Sharing the kinetic energy among the terms of the potential 0.25 ln r + r⁶

In the continuum in three dimensions, H = −∇² + V(r) (ħ = 1, mass ½), with V(r) = 0.25 ln r + r⁶. Bound the lowest level E for ℓ = 1, ℓ = 3 and ℓ = 5 by splitting H into two one-term problems. Errors, in brackets, are relative to the kinetic energy.

Bounds are rounded outwards (lower ones down, upper ones up), and the scaled levels ε are rounded down. Errors come from the printed numbers.

Give each term a share x of T = −∇². The lowest level of a sum is at least the sum of the lowest levels, which by scaling are 0.25[ε − ½ ln(0.25/x)] for 0.25 ln r and x^(3/4) ε for r⁶. Each ε is the level for coefficients of unit size. It depends on λ, where the centrifugal term is (λ² − ¼)/r². Validated node counts bound ε from below. The best shares make ⟨T⟩ equal in the pieces' own ground states. Next, λ²/r² can have its own shares y, so that a piece's kinetic part is proportional to x(−d²/dr² − 1/(4r²)) + yλ²/r², and its own λ is λ√(y/x). The best y make the pieces agree on ⟨1/r²⟩ too. Moments are uncertified, as is a piece's slack, which is its energy in the true state minus its lowest level. Errors are measured from the middle of the true level's interval.

For ℓ = 1, λ = 1.5, and the true level has 8.44511 < E < 8.44512, ⟨T⟩ ≈ 6.38 and ⟨1/r²⟩ ≈ 1.52. With ε = 1.64114 and 8.46549, equal shares give 0.497 + 5.034, or E ≥ 5.53 (46%), and ⟨T⟩ ≈ 0.250 and 7.55. Shares 0.0196 and 0.9804 give 0.0920 + 8.3407, or E ≥ 8.432 (0.21%), with ⟨T⟩ ≈ 6.38 and 6.38, and ⟨1/r²⟩ ≈ 1.92 and 1.52. With both kinds of share:
term | x | y | own λ | ε | level | ⟨1/r²⟩ | share of slack
0.25 ln r | 0.0089 | 0.0288 | 2.6983 | 2.07315 | 0.10136 | 1.52 | 99%
r⁶ | 0.9911 | 0.9712 | 1.4849 | 8.39704 | 8.34093 | 1.52 | 1%
This sums to E ≥ 8.4422 (0.046%), so y removes 78% of the error. The radial function r exp(−½(r/b)²) has ⟨H⟩ ≈ 2.5/b² + 0.0878946 + 0.25 ln b + 39.375b⁶. At b = 0.616 that is 6.588 − 0.033 + 2.151, so E ≤ 8.71 (4.2%). The radial function r exp(−½(r/b)^2.7) has ⟨H⟩ ≈ 4.27857/b² + 0.0298627 + 0.25 ln b + 6.96506b⁶. At b = 0.818 that is 6.3943 − 0.0204 + 2.0866, so E ≤ 8.461 (0.25%).

For ℓ = 3, λ = 3.5, and the true level has 18.938419 < E < 18.938420, ⟨T⟩ ≈ 14.2 and ⟨1/r²⟩ ≈ 0.839. With ε = 2.28414 and 18.9027, equal shares give 0.658 + 11.240, or E ≥ 11.8 (50%), and ⟨T⟩ ≈ 0.250 and 16.9. Shares 0.0088 and 0.9912 give 0.15270 + 18.77780, or E ≥ 18.9305 (0.056%), with ⟨T⟩ ≈ 14.2 and 14.2, and ⟨1/r²⟩ ≈ 0.963 and 0.838. With both kinds of share:
term | x | y | own λ | ε | level | ⟨1/r²⟩
0.25 ln r | 0.0031 | 0.011 | 6.5930 | 2.83472 | 0.159923 | 0.837
r⁶ | 0.9969 | 0.989 | 3.4861 | 18.8214 | 18.777623 | 0.839
This sums to E ≥ 18.93754 (0.0062%), so y removes 89% of the error. The radial function r³ exp(−½(r/b)^2.8) has ⟨H⟩ ≈ 9.27173/b² + 0.0896481 + 0.25 ln b + 16.9455b⁶. At b = 0.808 that is 14.2016 + 0.0363 + 4.7154, so E ≤ 18.954 (0.11%).

For ℓ = 5, λ = 5.5, and the true level has 31.785367 < E < 31.785368, ⟨T⟩ ≈ 23.8 and ⟨1/r²⟩ ≈ 0.631. With ε = 2.67263 and 31.7192, equal shares give 0.75 + 18.86, or E ≥ 19.6 (51%), and ⟨T⟩ ≈ 0.250 and 28.3. Shares 0.00525 and 0.99475 give 0.18525 + 31.59422, or E ≥ 31.7794 (0.025%), with ⟨T⟩ ≈ 23.8 and 23.8, and ⟨1/r²⟩ ≈ 0.697 and 0.631. With both kinds of share:
term | x | y | own λ | ε | level | ⟨1/r²⟩
0.25 ln r | 0.0017 | 0.00613 | 10.444 | 3.25822 | 0.190701 | 0.631
r⁶ | 0.9983 | 0.99387 | 5.4878 | 31.6346 | 31.594257 | 0.631
This sums to E ≥ 31.78495 (0.0018%), so y removes 93% of the error. The radial function r⁵ exp(−½(r/b)^2.8) has ⟨H⟩ ≈ 14.6491/b² + 0.127124 + 0.25 ln b + 34.0166b⁶. At b = 0.784 that is 23.8330 + 0.0663 + 7.8993, so E ≤ 31.799 (0.057%).